TM gap above band 3 of a hexagonal photonic crystal of round rods, with plane group p3

Light in the plane of an infinite crystal obeys −∇²E = (2πν)² εE, for the field perpendicular to the plane, where ν is 1 over the vacuum wavelength. The cell is spanned by two unit vectors 120° apart. With centres in fractional coordinates, ε = 12 in discs of radius 0.07 centred at (0.35, 0.3), (0.7, 0.05) and (0.95, 0.65); ε = 12 in a disc of radius 0.06 centred at (1/3, 2/3); and ε = 1 elsewhere. Bound max ν₃(k) and min ν₄(k) over the Brillouin zone.

Bounds, including that on |k|, are rounded outwards (lower ones down, upper ones up). So are the percentages that bound gap/midgap, which come from the printed bounds on ν.

Wave vectors are listed in the reciprocal basis, so exp(2πi G·r) is periodic for integers G = (h, j), and |G|² = (4/3)[h² + hj + j²]. The discs fill f = 3×π×0.07²/(√3/2) ≈ 0.05333 and π×0.06²/(√3/2) ≈ 0.01306 of the cell. So ε has mean 1.730 and Fourier coefficients 11 × Σ f F S, where F = 2J₁(x)/x at x = 2π|G| × radius, and S is the mean of exp(−2πi G·r) over the centres. These are the first few, with each entry calculated from unrounded values:

G | G² | x | F | S | coefficient
(1, 0) | 4/3 | 0.51, 0.44 | 0.968, 0.976 | 0.018 + 0.150i, −0.5 − 0.866i | −0.060 − 0.036i
(1, 1) | 4 | 0.88, 0.75 | 0.906, 0.931 | −0.466 + 0.799i, 1 | −0.114 + 0.425i
(2, 0) | 16/3 | 1.02, 0.87 | 0.876, 0.908 | −0.103 + 0.317i, −0.5 + 0.866i | −0.118 + 0.276i
(1, 2) | 28/3 | 1.34, 1.15 | 0.791, 0.843 | 0.420 + 0.087i, −0.5 + 0.866i | 0.134 + 0.145i
(2, 1) | 28/3 | 1.34, 1.15 | 0.791, 0.843 | −0.301, −0.5 − 0.866i | −0.200 − 0.105i
(3, 0) | 12 | 1.52, 1.31 | 0.737, 0.801 | 0.783 − 0.029i, 1 | 0.453 − 0.013i
(2, 2) | 16 | 1.76, 1.51 | 0.660, 0.741 | −0.333 − 0.634i, 1 | −0.023 − 0.245i

Write [g] for a function's matrix in the kept plane waves. Ritz's method, with [ε], gives upper bounds. By Cauchy–Schwarz, multiplication by a positive g is at least the operator that is [1/g]⁻¹ on those waves and 0 on the rest. Apply that to g = c − ε, with a constant c > 12. The omitted waves then decouple and see ε = c. So replacing [ε] by c − [1/g]⁻¹ gives lower bounds, so long as each omitted wave has |k + G|² ≥ cν².

Symmetry and time reversal leave 1/6 of the zone, a triangle with corners Γ = (0, 0), K′ = (2/3, −1/3) and K = (1/3, 1/3). There |k| ≤ 0.667, so c = (least omitted |G| − 0.667)²/0.79², rounded down, serves up to ν = 0.79. Where a coarse search puts the edges:

waves | next G² | c | ν₃ at Γ | ν₄ at Γ | time
13 | 16/3 | 4.32 | ≤ 0.707, no lower bound | ≤ 0.774, no lower bound | 3 ms
43 | 52/3 | 19.5 | [0.572, 0.652] | [0.635, 0.743] | 10 ms
121 | 48 | 62.8 | [0.6297, 0.6371] | [0.708, 0.719] | 49 ms
349 | 388/3 | 183 | [0.6345, 0.6362] | [0.7143, 0.7164] | 0.6 s

With 349 waves, the symmetry points and corners have:

k | vacuum ν² | ν₃ | ν₄
Γ | 0, 4/3 (×6) | [0.634, 0.637] | [0.714, 0.717]
M = (1/2, 0) | 1/3 (×2), 1 (×2) | [0.601, 0.603] | [0.716, 0.719]
K′ | 4/9 (×3), 16/9 (×3) | [0.487, 0.489] | [0.733, 0.736]

The quadratic form is convex in k. So on a triangle, the top Ritz value in the centre's three lowest states is greatest at a corner, and bounds ν₃ from above. Five triangles give ν₃ ≤ 0.6704:

corners | its ν there
Γ, (1/3, −1/6), (1/6, 1/6) | 0.6704, 0.6246, 0.6247
(1/6, 1/6), (1/3, −1/6), (1/3, 1/12) | 0.6103, 0.6392, 0.6027
(1/6, 1/6), (1/3, 1/12), K | 0.5979, 0.6080, 0.5001
(1/3, −1/6), (1/2, 0), K | 0.6630, 0.6086, 0.5695
(1/3, −1/6), K′, (1/2, 0) | 0.6049, 0.5041, 0.6365

For ν₄, take the lower-bound form, replace it by its tangent in k at the centre, and add a large penalty, of rank three, on its own three lowest states there. The least eigenvalue is then at most ν₄², and concave in k, so it's least at a corner. Five triangles give ν₄ ≥ 0.6760, as the worst cell keeps the better bound that the same test gave on a larger cell, from which it was cut:

corners | its ν there | bound kept from a larger cell
Γ, (1/3, −1/6), (1/6, 1/6) | 0.6985, 0.6988, 0.6983 | –
(1/6, 1/6), (1/3, −1/6), K | 0.7160, 0.6608, 0.7098 | 0.6760 on Γ, (1/3, −1/6), K
(1/3, −1/6), (1/2, 0), (1/3, 1/12) | 0.7032, 0.7114, 0.7084 | –
(1/3, −1/6), K′, (1/2, 0) | 0.7112, 0.7249, 0.6962 | –
(1/3, 1/12), (1/2, 0), K | 0.7159, 0.7023, 0.7226 | –

Now bisect the worst cell repeatedly, each half keeping its parent's bound if that is better.

triangles | max ν₃ ≤ | min ν₄ ≥ | gap/midgap ≥ | time
1 + 1 | 0.7452 | 0.6543 | not proved | 0.3 s
5 + 5 | 0.6704 | 0.6760 | 0.8% | 1.9 s
20 + 20 | 0.6365 | 0.7060 | 10.3% | 7.2 s
80 + 80 | 0.6362 | 0.7139 | 11.5% | 31 s
80 + 240 | 0.6362 | 0.7142 | 11.5% | 72 s

So 0.6362 < ν < 0.7142 has no TM mode. Conversely ν₃ ≥ 0.6345 at Γ and ν₄ ≤ 0.7164 there too, which encloses both edges and limits the ratio to 12.2%. Before rounding, the cutoff's uncertainty in those two levels makes up nearly all of the enclosures' combined width. Those two Ritz states hold 82% and 79% of their electric energy where ε = 12.

TE modes fill this gap: band 2 runs from below 0.549 at M = (1/2, 0) to above 0.789 at Γ.

With 151 waves and other sizes:

radius | max ν₃ | min ν₄
0.055, 0.045 | [0.718, 0.732] | [0.808, 0.827]
0.065, 0.055 | [0.655, 0.665] | [0.737, 0.753]
0.075, 0.065 | [0.603, 0.612] | [0.676, 0.687]
0.085, 0.075 | [0.561, 0.569] | [0.625, 0.634]

Raising ε anywhere lowers every frequency, so 0.665 < ν < 0.676 stays free of TM modes even if each radius errs independently by up to 0.005.